Proving the ground-state spin of a dimer of σ-, π- and δ-bonded ions with 12 electrons as the hopping varies

The cluster has eight orbitals and 12 electrons, with model parameters in eV:
- ion A: orbitals σ, π, π′ and δ at ε = 0; U = 3, J = 0.7
- ion B: orbitals σ, π, π′ and δ at ε = −0.5; U = 3, J = 0.7
Each atom has Σ εᵢnᵢ + U Σ nᵢ↑nᵢ↓, plus Kanamori's (U − 5J/2)nᵢnⱼ − 2J Sᵢ·Sⱼ + J(c†ᵢ↑c†ᵢ↓cⱼ↓cⱼ↑ + h.c.) for each pair of its orbitals. The hopping −t Σσ (c†ᵢσ cⱼσ + h.c.) has t = 2 for A(σ)–B(σ); t = 1 for A(π)–B(π) and A(π′)–B(π′); t = 0.25 for A(δ)–B(δ).

Let H(λ) be this Hamiltonian with every hopping multiplied by λ. E(S) is the finite model's lowest energy with 12 electrons and total spin S. Which spin is lowest at each point of 0.4 ≤ λ ≤ 1?

Lower bounds are rounded down, intervals where the spin is proved are rounded inwards, and those that contain a crossing outwards. Percentages come from the printed intervals.

Values on a grid prove nothing in between, but each E is a minimum of functions linear in λ, and so is concave. It therefore lies above the chord through any two lower bounds, between their points, and below the straight line ⟨H(λ)⟩ of any one trial state, whose slope is that state's hopping energy per unit λ. The lower bounds below come from verified Cholesky factorizations (the numbers of multiplets are 378 for S = 1 and 70 for S = 2; 0.2 s in all), and the lines from the lowest state at each point, rounded upwards.

λ | E(1) ≥ | line above E(1) | E(2) ≥ | line above E(2) | other spins ≥
0.4 | 39.9091 | 41.5909 − 4.2042λ | 39.5714 | 41.102 − 3.8262λ | 40.0878
0.75 | 38.2044 | 42.1701 − 5.2874λ | 38.1890 | 41.2141 − 4.0333λ | 38.5907
0.762 | 38.1408 | 42.1832 − 5.3048λ | 38.1406 | 41.2171 − 4.0372λ | 38.5318
1 | 36.8463 | 42.393 − 5.5466λ | 37.1722 | 41.2678 − 4.0955λ | 37.3081

The lines above E(2) from λ = 0.4 and 0.75 meet at λ ≈ 0.541284, at a height of 39.0309. The nearest rival chord, under E(1), is at 39.2210 there and clears both ends too, so S = 2 on that whole interval. Between λ = 1 and 0.762, the chord under E(2) minus the line 42.393 − 5.5466λ above E(1) goes from 0.3258 to −0.0258908, which gives S = 1 from 1 down to 0.780. The points were chosen one at a time, each near the middle of a long stretch that was still open. Using every interval's chords and the lines from its two ends, they decide this much:

point added | proved | share of the range left open
0.4 and 1 | S = 2 on (0.4, 0.676); S = 1 on (0.79, 1) | 19%
0.75 | S = 2 on (0.4, 0.7609); S = 1 on (0.7628, 1) | 0.32%
0.762 | S = 2 on (0.4, 0.76203); S = 1 on (0.76228, 1) | 0.042%

The quintet and the triplet cross somewhere in 0.76203 ≤ λ ≤ 0.76228. At λ = 0.762 their lines' slopes are −4.0372 and −5.3048, so raising λ favours the triplet.